Ground-space overlaps and the gap of a qutrit chain with a matrix-product ground state

On an infinite chain with the states |0⟩, |1⟩, |2⟩, Ω has amplitudes ⋯A(s₁)A(s₂)⋯, where
A(0) = [[2,0,0], [0,−1,0], [0,0,−2]]
A(1) = [[0,1,0], [0,0,3], [0,0,0]]
A(2) = [[0,0,0], [2,0,0], [0,2,0]]
In H = Σhᵢ, each h projects 3 adjacent sites on the kernel of their density matrix in Ω. Bound the bulk gap Δ.

All bounds are rounded outwards (lower ones down, upper ones up). Percentages come from the printed bounds.

The entries of A(s₁)A(s₂)A(s₃) give the 3-site states that occur in Ω:
(1,1): 8|000⟩ + 4|012⟩ − 2|102⟩ + 4|120⟩
(1,2): 4|001⟩ − 2|010⟩ + |100⟩ + 6|112⟩ + 2|121⟩
(1,3): 6|011⟩ − 3|101⟩ − 6|110⟩
(2,1): 2|002⟩ − 4|020⟩ + 12|122⟩ + 8|200⟩ + 4|212⟩
(2,2): −|000⟩ − 6|012⟩ − 2|021⟩ − 12|102⟩ − 6|120⟩ + 4|201⟩ − 2|210⟩
(2,3): 3|001⟩ + 6|010⟩ + 12|100⟩ + 18|121⟩ + 6|211⟩
(3,1): −8|022⟩ − 4|202⟩ + 8|220⟩
(3,2): 8|002⟩ + 4|020⟩ + 2|200⟩ + 12|212⟩ + 4|221⟩
(3,3): −8|000⟩ − 12|021⟩ − 6|201⟩ − 12|210⟩
They span 9 of 27 dimensions. Products of length 2 span all 3×3 matrices and 3 sites have exactly 9 zero-energy states. So on any longer stretch those differ only by their end indices, and Ω is the infinite chain's only one.

Lower bounds. Let εₘ be the least nonzero level of m consecutive terms with open ends. Terms more than 2 apart commute, so their products are ≥ 0, and ‖h‖ ≤ 1. Squaring the block and adding its translates, as Knabe did, then gives Δ ≥ (mεₘ − 2²)/(m − 2), which no length below makes positive. A semidefinite program also finds a γ for which H² − γH splits into positive m-term pieces and positive distant products, so Δ ≥ γ.
m | largest matrix | εₘ ≥ | unknowns in the program | γ | seconds
3 | 51 | 0.5456 | 458 | 0.309 | 0.3
4 | 141 | 0.4928 | 4210 | 0.536 | 17
5 | 393 | 0.5096 | – | not run | 0.3

The transfer map E(X) = ΣA(s)XA(s)ᵀ is [[4,1,0], [4,1,9], [0,4,4]] on X₁₁,X₂₂,X₃₃, [[−2,3], [4,2]] on X₁₂,X₂₃ (likewise transposed) and −4 on X₁₃ (likewise transposed). From (x + 4)⁵(x − 4)³(x − 9) = 0 its top eigenvalue is λ = 9, with left eigenvector L = diag(4, 5, 9) and right R = diag(1, 5, 4). The next in modulus is 4, so the correlation length is 1.23.

Inner products of n-site ground states are entries of Eⁿ, here block by block:
E²: [[20,5,9], [20,41,45], [16,20,52]]; [[16,0], [0,16]]; 16
E³: [[100,61,81], [244,241,549], [144,244,388]]; [[−32,48], [64,32]]; −64
They fix δ = ‖G_XY G_YZ − G_XYZ‖, where G projects on the zero-energy states of adjacent stretches X, Y, Z. Following Fannes, Nachtergaele and Werner, cover the chain by blocks XY of m terms, s = |X| = |Z| sites apart. Each is at least εₘ(1 − G), and those projectors add up to an operator with gap at least 1 − 2δ. Averaging over the s placements gives Δ ≥ (s/m)εₘ(1 − 2δ):
3+2+3 sites: δ ≤ 0.353, Δ ≥ (3/3)·0.5456·0.294 ≥ 0.160
3+3+3 sites: δ ≤ 0.168, Δ ≥ (3/4)·0.4928·0.664 ≥ 0.245
4+3+4 sites: δ ≤ 0.144, Δ ≥ (4/5)·0.5096·0.712 ≥ 0.290
Nachtergaele's martingale method instead sorts an excitation by the leftmost site Z at which it leaves the ground space. If YZ has n sites and m terms, X is infinite and δ√n < 1, then Δ ≥ εₘ(1 − δ√n)²/m:
∞+4+1 sites: δ ≤ 0.096, δ√5 ≤ 0.215, Δ ≥ 0.5456·0.785²/3 ≥ 0.112
∞+5+1 sites: δ ≤ 0.0415, δ√6 ≤ 0.102, Δ ≥ 0.4928·0.898²/4 ≥ 0.0993
∞+6+1 sites: δ ≤ 0.0209, δ√7 ≤ 0.056, Δ ≥ 0.5096·0.944²/5 ≥ 0.0908

One site has density matrix [[37,0,0], [0,40,0], [0,0,40]]/117. A single mode Σₓe^(ikx)(Oₓ − ⟨O⟩)Ω is orthogonal to Ω, so Δ is at most its energy f/S, where f and S are the Fourier sums over all x of ⟨O₀†HOₓ⟩ and of the connected Cₓ = ⟨O₀†Oₓ⟩. Cₓ and S come from unrounded values. Leaving out each O that repeats a bound:
O | ⟨O⟩ | C₀, C₁, C₂ | f | k | S | Δ ≤
|0⟩⟨0| | 37/117 | 0.216, 40/1521, −0.0117 | 0.498 + 0.123 cos k − 0.0857 cos 2k | 0 | 0.253 | 2.12
|0⟩⟨1| | 0 | 40/117, 64/1053, 0.0111 | 0.690 + 0.145 cos k − 0.0962 cos 2k | 0 | 0.521 | 1.42
|1⟩⟨0| | 0 | 37/117, 64/1053, 0.0111 | 0.563 + 0.0564 cos k − 0.0829 cos 2k | 0 | 0.495 | 1.09
|1⟩⟨1| | 40/117 | 0.225, −0.0895, 0.0246 | 0.385 − 0.222 cos k − 0.0298 cos 2k | π | 0.509 | 1.14
|1⟩⟨2| | 0 | 40/117, 20/351, −80/3159 | 0.709 + 0.375 cos k − 0.154 cos 2k | π | 16/117 | 1.32
Optimizing a plane wave of one tensor that replaces the A's on 1, 2, 3, 4 sites (18, 54, 162, 486 parameters, 2 s) gives Δ ≤ 0.775, 0.765, 0.760, 0.757 at k = 0.

So 0.536 ≤ Δ ≤ 0.757, a width of 29% of the upper bound. Overlapping blocks reach 38% of the upper bound, and the martingale method 15%.